BH₃⁷⁺ as a rectangle, lowest π state: a lower bound from the local energy, built term by term

An electron moves around these fixed nuclei, with positions (x, y, z) in bohr:
  1: charge 5 at (0.04, 0.03, 0)
  2: charge 1 at (0.04, −1.97, 0)
  3: charge 1 at (−2.76, 0.03, 0)
  4: charge 1 at (−2.76, −1.97, 0)
E is the lowest level that is odd in z. In atomic units, without the constant repulsion between the nuclei, H = −∇²/2 + V, where V is the sum over the nuclei of −(charge)/(distance from the nucleus). The lowest such state is χ = z times a positive function, as it has no nodes beyond those that its symmetry forces. Since ∇²χ = 0, ∇²(χf) = χΔf, where Δf = ∇²f + 2∇χ·∇f/χ.
A variational calculation with many Gaussians gives E ≈ −4.2382 (computed). The task is to prove a lower bound without a basis set.

Terms that are alike share a coefficient, and are written as sums:
  Σ_A is over nucleus 1
  Σ_B is over nucleus 2
  Σ_C is over nucleus 3
  Σ_D is over nucleus 4
  Σ_K is over the pair (1, 2), 2.0 apart
  Σ_M is over the pair (1, 3), 2.8 apart
  Σ_N is over the pair (2, 4), 2.8 apart
  Σ_O is over the pair (1, 4), 3.4 apart
  Σ_P is over the pair (2, 3), 3.4 apart
Inside a sum, a is the electron's distance from the first nucleus and b from the second. So |∇a| = 1 and Δa = 4/a, and c = ∇a·∇b is the cosine of the angle between the directions to the two nuclei. Also r² = x² + y² + z².

The local energy of φ = χ exp(−S) is
  W = Hφ/φ = V + ΔS/2 − |∇S|²/2.
For any state ψ of this symmetry, integration by parts gives ⟨ψ|H − W|ψ⟩ = ∫|∇ψ − ψ∇φ/φ|²/2 ≥ 0, so E ≥ inf W (Barta's inequality). Here S must be finite inside the region. It may have cusps, but no kink across a surface, which would add a delta function to W. W is concave in the coefficients of S, so optimizing them is a convex problem with one constraint for each configuration, and only a few constraints are active. Adding a multiple of f to S changes W at the rate Δf/2 − ∇S·∇f. It can raise the best bound by at most its coefficient times the sum of these rates, weighted by the active constraints' Lagrange multipliers. Limits are for ε → 0⁺. Where W diverges, the constraint is that its leading coefficient is not negative, and the rates are those of that coefficient. The rates use the printed coefficients. Multipliers and optimized values are only computed. The multipliers add up to 1, apart from those where W diverges, and negligible ones are left out. “Proved” means that W ≥ the bound was verified for all configurations by interval arithmetic on boxes, with 1/r as a coordinate far away, and with each pole bounded through its coefficient. Proved bounds are rounded down, and the gaps and their percentages come from the bounds and E as printed.

Start with S = α Σ_A(a) + β Σ_B(a) + γ Σ_C(a) + δ Σ_D(a), a product of orbitals on all the nuclei. W's poles at the nuclei must not be negative, so α ≥ 5/2, β ≥ 1/2, γ ≥ 1/2 and δ ≥ 1/2. But far away all the ∇a are parallel, so |∇S|² tends to at least 16, and the best bound is only −8. S needs each cusp only near its own nucleus.

Each new term comes from a scan of simple ones, with additive constants sized from the variational calculation. Every candidate in turn is added, with all the coefficients roughly optimized, and one is picked by how close its bound comes to the computed E, with a penalty for a long formula. The other candidates shown are sampled afterwards, favouring those that gain, but leaving out any that beat it or nearly tie. Pairs of the candidates shown are tried too, though some may be skipped. A pair is kept only if it looks clearly better than those tried that include the term picked and have no tiny coefficient. The search also tries dropping a term that it added earlier, or changing any additive constant in it. These tries are reported only when they are adopted.

Round 1. About 440 candidates are tried for a term ηf, including these:
  f = Σ_N((a − b)²), Δf = Σ_N(20 − 8a/b − 8b/a − 4c).
  f = ln(5 Σ_A(exp(−1.2a)) + Σ_B(exp(−1.2a)) + Σ_C(exp(−1.2a)) + Σ_D(exp(−1.2a))).
  f = √(0.2 + r²), Δf = 5/√(0.2 + r²) − r²/((0.2 + r²)√(0.2 + r²)).
  f = Σ_D(ln(0.5 + a²)), Δf = Σ_D(10/(0.5 + a²) − 4a²/(0.5 + a²)²).
  f = Σ_D(ln(2 + a²)), Δf = Σ_D(10/(2 + a²) − 4a²/(2 + a²)²).
With all the coefficients optimized again:
  f | best η | bound
  Σ_N((a − b)²) | −0.064 | −6.06
  ln(5 Σ_A(exp(−1.2a)) + Σ_B(exp(−1.2a)) + Σ_C(exp(−1.2a)) + Σ_D(exp(−1.2a))) | −0.81 | −4.28
  √(0.2 + r²) | −9.1 | −7.19
  Σ_D(ln(0.5 + a²)) | no gain (meaning under about 1% of what is left to gain)
  Σ_D(ln(2 + a²)) | no gain
Keep ln(5 Σ_A(exp(−1.2a)) + Σ_B(exp(−1.2a)) + Σ_C(exp(−1.2a)) + Σ_D(exp(−1.2a))), so that S = α Σ_A(a) + β Σ_B(a) + γ Σ_C(a) + δ Σ_D(a) + η ln(5 Σ_A(exp(−1.2a)) + Σ_B(exp(−1.2a)) + Σ_C(exp(−1.2a)) + Σ_D(exp(−1.2a))).
With η = −0.8, δ = 0.07, γ = −0.004, β = 0.025 and α = 1.6, E ≥ −4.287 is proved, which leaves a gap of 0.049 to the computed E.
At the optimum, the active constraints are:
  (1) (−0.49, −0.46, 0.87), 1.1 from nucleus 1: multiplier 0.48
  (2) (0.4, 0.4, 0), 0.52 from nucleus 1: multiplier 0.3
  (3) (0.7, −0.5, 0), 0.85 from nucleus 1: multiplier 0.13
  (4) (−0.7, 0.6, 0), 0.93 from nucleus 1: multiplier 0.09

Round 2. About 430 candidates are tried for a term ζf, including these:
  f = Σ_O(a/(3 + b)), Δf = Σ_O(4/(a(3 + b)) − 4a/(b(3 + b)²) − 2c/(3 + b)² + 2a/(3 + b)³).
  f = Σ_O((a − b)⁴), Δf = Σ_O(16(a − b)³/a − 16(a − b)³/b + 24(1 − c)(a − b)²).
  f = 1/(0.5 + r²), Δf = 8r²/(0.5 + r²)³ − 10/(0.5 + r²)².
  f = Σ_M(ln(a + b)), Δf = Σ_M(4/(a(a + b)) + 4/(b(a + b)) − 2(1 + c)/(a + b)²).
With all the coefficients optimized again:
  f | rates at (1), (2), (3), (4) | weighted sum | best ζ | bound
  Σ_O(a/(3 + b)) | −0.14, 0.18, −0.012, −0.065 | −0.021 | −1.1 | −4.265
  Σ_O((a − b)⁴) | 92, −540, −11, 110 | −110 | −0.00022 | −4.271
  1/(0.5 + r²) | 1.1, −0.67, 1.1, 1.2 | 0.58 | 0.030 | −4.276
  Σ_M(ln(a + b)) | 0.0045, −0.18, −0.51, 0.60 | −0.064 | −0.15 | −4.278
Keep Σ_O(a/(3 + b)), so that S = α Σ_A(a) + β Σ_B(a) + γ Σ_C(a) + δ Σ_D(a) + η ln(5 Σ_A(exp(−1.2a)) + Σ_B(exp(−1.2a)) + Σ_C(exp(−1.2a)) + Σ_D(exp(−1.2a))) + ζ Σ_O(a/(3 + b)).
With ζ = −1.1, η = −0.66, δ = 0.03, γ = 0.018, β = 0.045 and α = 1.915, E ≥ −4.266 is proved, which leaves a gap of 0.028.
At the optimum, the active constraints are:
  (1) (−0.1, −0.47, 0.86), 1.0 from nucleus 1: multiplier 0.64
  (2) (0.13, 0.52, 0), 0.50 from nucleus 1: multiplier 0.27
  (3) (−0.5, 0.6, 0), 0.79 from nucleus 1: multiplier 0.05
  (4) (−5.1, −3.3, 0), 2.7 from nucleus 4: multiplier 0.04

Round 3. About 430 candidates are tried for a term κf, including these:
  f = y/(0.5 + r²), Δf = 8r²y/(0.5 + r²)³ − 14y/(0.5 + r²)².
  f = Σ_M((a − b)²), Δf = Σ_M(20 − 8a/b − 8b/a − 4c).
  f = y/(0.5 + r²)², Δf = 24r²y/(0.5 + r²)⁴ − 28y/(0.5 + r²)³.
  f = ln(Σ_A(exp(−5a)) + Σ_B(exp(−5a)) + Σ_C(exp(−5a)) + 30 Σ_D(exp(−5a))).
  f = Σ_P(ln(a² + b²)), Δf = Σ_P(20/(a² + b²) − 4a²/(a² + b²)² − 4b²/(a² + b²)² − 8abc/(a² + b²)²).
With all the coefficients optimized again:
  f | rates at (1), (2), (3), (4) | weighted sum | best κ | bound
  y/(0.5 + r²) | 0.65, −5.6, −2.1, −0.033 | −1.2 | −0.010 | −4.2589
  Σ_M((a − b)²) | 3.6, −6.7, 9.1, −1.4 | 0.89 | 0.0012 | −4.2644
  y/(0.5 + r²)² | −0.018, −8.4, −1.3, −0.0031 | −2.3 | −0.0052 | −4.2586
  ln(Σ_A(exp(−5a)) + Σ_B(exp(−5a)) + Σ_C(exp(−5a)) + 30 Σ_D(exp(−5a))) | 2.7, −7.0, −0.087, 10 | 0.23 | 0.0075 | −4.2638
  Σ_P(ln(a² + b²)) | 0.377, −0.730, 0.124, −0.957 | 0.012 | no gain
Keep y/(0.5 + r²)², so that S = α Σ_A(a) + β Σ_B(a) + γ Σ_C(a) + δ Σ_D(a) + η ln(5 Σ_A(exp(−1.2a)) + Σ_B(exp(−1.2a)) + Σ_C(exp(−1.2a)) + Σ_D(exp(−1.2a))) + ζ Σ_O(a/(3 + b)) + κy/(0.5 + r²)².
With κ = −0.005, ζ = −1, η = −0.61, δ = 0.02, γ = 0.028, β = 0.058 and α = 1.9497, E ≥ −4.26 is proved, which leaves a gap of 0.022.
At the optimum, the active constraints are:
  (1) (−0.38, −0.38, 0.78), 0.98 from nucleus 1: multiplier 0.47
  (2) (0.6, 0.17, 0), 0.58 from nucleus 1: multiplier 0.31
  (3) (−0.53, 0.74, 0), 0.91 from nucleus 1: multiplier 0.14
  (4) (−4.8, −3, 0), 2.3 from nucleus 4: multiplier 0.05
  (5) (0, −0.3, 0), 0.33 from nucleus 1: multiplier 0.03

Round 4. About 430 candidates are tried for a term νf, including these:
  f = ln(30 Σ_A(exp(−1.2a)) + Σ_B(exp(−1.2a)) + Σ_C(exp(−1.2a)) + Σ_D(exp(−1.2a))).
  f = Σ_M(ab/(a + b)), Δf = Σ_M(4a/(b(a + b)) + 4b/(a(a + b)) + 2c/(a + b) − 2a(3 + c)/(a + b)² − 2b(3 + c)/(a + b)² + 4ab(1 + c)/(a + b)³).
  f = ln(Σ_A(exp(−2a)) + Σ_B(exp(−2a)) + 2 Σ_C(exp(−2a)) + Σ_D(exp(−2a))).
  f = Σ_N(1/(a + b)), Δf = Σ_N(−4/(a(a + b)²) − 4/(b(a + b)²) + 4(1 + c)/(a + b)³).
  f = Σ_K(ln(a + b)), Δf = Σ_K(4/(a(a + b)) + 4/(b(a + b)) − 2(1 + c)/(a + b)²).
The rates are left out, because not all their weighted sums are reliable.
With all the coefficients optimized again:
  f | best ν | bound
  ln(30 Σ_A(exp(−1.2a)) + Σ_B(exp(−1.2a)) + Σ_C(exp(−1.2a)) + Σ_D(exp(−1.2a))) | −0.96 | −4.2533
  Σ_M(ab/(a + b)) | −0.018 | −4.2582
  ln(Σ_A(exp(−2a)) + Σ_B(exp(−2a)) + 2 Σ_C(exp(−2a)) + Σ_D(exp(−2a))) | 0.046 | −4.2539
  Σ_N(1/(a + b)) | no gain
  Σ_K(ln(a + b)) | −0.044 | −4.2577
Keep ln(30 Σ_A(exp(−1.2a)) + Σ_B(exp(−1.2a)) + Σ_C(exp(−1.2a)) + Σ_D(exp(−1.2a))), so that S = α Σ_A(a) + β Σ_B(a) + γ Σ_C(a) + δ Σ_D(a) + η ln(5 Σ_A(exp(−1.2a)) + Σ_B(exp(−1.2a)) + Σ_C(exp(−1.2a)) + Σ_D(exp(−1.2a))) + ζ Σ_O(a/(3 + b)) + κy/(0.5 + r²)² + ν ln(30 Σ_A(exp(−1.2a)) + Σ_B(exp(−1.2a)) + Σ_C(exp(−1.2a)) + Σ_D(exp(−1.2a))).
With ν = −1, κ = −0.004, ζ = −1.4, η = −0.32, δ = 0, γ = 0.041, β = 0.071 and α = 1.15, E ≥ −4.2537 is proved, which leaves a gap of 0.016.
At the optimum, the active constraints are:
  (1) (−0.02, −0.63, 0.96), 1.2 from nucleus 1: multiplier 0.517
  (2) (0.16, 0.74, 0), 0.72 from nucleus 1: multiplier 0.33
  (3) (−0.36, −0.27, 0), 0.50 from nucleus 1: multiplier 0.1
  (4) (−0.3, 0.8, 0), 0.84 from nucleus 1: multiplier 0.04
  (5) (−6.7, −4.5, 0), 4.7 from nucleus 4: multiplier 0.01
  (6) (0.05, 0.06, 0), 0.032 from nucleus 1: multiplier 0.003

Round 5. About 430 candidates are tried for a term τf, including these:
  f = ln(5 Σ_A(exp(−3a)) + Σ_B(exp(−3a)) + Σ_C(exp(−3a)) + Σ_D(exp(−3a))).
  f = Σ_M(1/(a² + b²)), Δf = Σ_M(−20/(a² + b²)² + 8a²/(a² + b²)³ + 8b²/(a² + b²)³ + 16abc/(a² + b²)³).
  f = ln(0.03 Σ_A(exp(−3a)) + Σ_B(exp(−3a)) + Σ_C(exp(−3a)) + Σ_D(exp(−3a))).
  f = ln(Σ_A(exp(−1.2a)) + Σ_B(exp(−1.2a)) + 0.5 Σ_C(exp(−1.2a)) + Σ_D(exp(−1.2a))).
One more from the sample is left out, because its weighted sum of rates is unreliable.
With all the coefficients optimized again:
  f | rates at (1), (2), (3), (4), (5), (6) | weighted sum | best τ | bound
  ln(5 Σ_A(exp(−3a)) + Σ_B(exp(−3a)) + Σ_C(exp(−3a)) + Σ_D(exp(−3a))) | 2.34, −0.422, −4.87, 0.636, 7.26, −182 | 0.14 | 0.017 | −4.2520
  Σ_M(1/(a² + b²)) | 0.059, 0.055, −0.35, −0.053, 0.0074, −0.015 | 0.012 | no gain
  ln(0.03 Σ_A(exp(−3a)) + Σ_B(exp(−3a)) + Σ_C(exp(−3a)) + Σ_D(exp(−3a))) | −1.4, 0.27, −2.1, 1.7, 7.3, −170 | −1.2 | −0.0029 | −4.2521
  ln(Σ_A(exp(−1.2a)) + Σ_B(exp(−1.2a)) + 0.5 Σ_C(exp(−1.2a)) + Σ_D(exp(−1.2a))) | 0.46, 0.11, −1.7, 0.44, 2.9, −65 | −0.044 | −0.11 | −4.2494
Keep ln(Σ_A(exp(−1.2a)) + Σ_B(exp(−1.2a)) + 0.5 Σ_C(exp(−1.2a)) + Σ_D(exp(−1.2a))), so that S = α Σ_A(a) + β Σ_B(a) + γ Σ_C(a) + δ Σ_D(a) + η ln(5 Σ_A(exp(−1.2a)) + Σ_B(exp(−1.2a)) + Σ_C(exp(−1.2a)) + Σ_D(exp(−1.2a))) + ζ Σ_O(a/(3 + b)) + κy/(0.5 + r²)² + ν ln(30 Σ_A(exp(−1.2a)) + Σ_B(exp(−1.2a)) + Σ_C(exp(−1.2a)) + Σ_D(exp(−1.2a))) + τ ln(Σ_A(exp(−1.2a)) + Σ_B(exp(−1.2a)) + 0.5 Σ_C(exp(−1.2a)) + Σ_D(exp(−1.2a))).
With τ = −0.1, ν = −1.6, κ = −0.003, ζ = −1.47, η = 0.11, δ = 0, γ = 0.0414, β = 0.064 and α = 0.84, E ≥ −4.2497 is proved, which leaves a gap of 0.012.

So far, S = 0.84 Σ_A(a) + 0.064 Σ_B(a) + 0.0414 Σ_C(a) + 0.11 ln(5 Σ_A(exp(−1.2a)) + Σ_B(exp(−1.2a)) + Σ_C(exp(−1.2a)) + Σ_D(exp(−1.2a))) − 1.47 Σ_O(a/(3 + b)) − 0.003y/(0.5 + r²)² − 1.6 ln(30 Σ_A(exp(−1.2a)) + Σ_B(exp(−1.2a)) + Σ_C(exp(−1.2a)) + Σ_D(exp(−1.2a))) − 0.1 ln(Σ_A(exp(−1.2a)) + Σ_B(exp(−1.2a)) + 0.5 Σ_C(exp(−1.2a)) + Σ_D(exp(−1.2a)))
gives E ≥ −4.2497. The gap is 0.27% of the binding energy, −E.

The search went further. Those steps are left out, as each gained little or was not proved, but they did lead to a better bound. The best one proved is E ≥ −4.247, which leaves a gap of 0.0088, and comes from
  S = 0.8253 Σ_A(a) + 0.0817 Σ_B(a) + 0.0536 Σ_C(a) − 0.021 Σ_D(a) − 1.4 Σ_O(a/(3 + b)) − 0.003y/(0.5 + r²)² − 1.55 ln(30 Σ_A(exp(−1.2a)) + Σ_B(exp(−1.2a)) + Σ_C(exp(−1.2a)) + Σ_D(exp(−1.2a))) − 0.085 ln(Σ_A(exp(−1.2a)) + Σ_B(exp(−1.2a)) + 0.5 Σ_C(exp(−1.2a)) + Σ_D(exp(−1.2a))) + 0.09 Σ_N((a − b)²/(a + b)²) + 0.025 ln(Σ_A(exp(−2a)) + 0.03 Σ_B(exp(−2a)) + Σ_C(exp(−2a)) + Σ_D(exp(−2a))).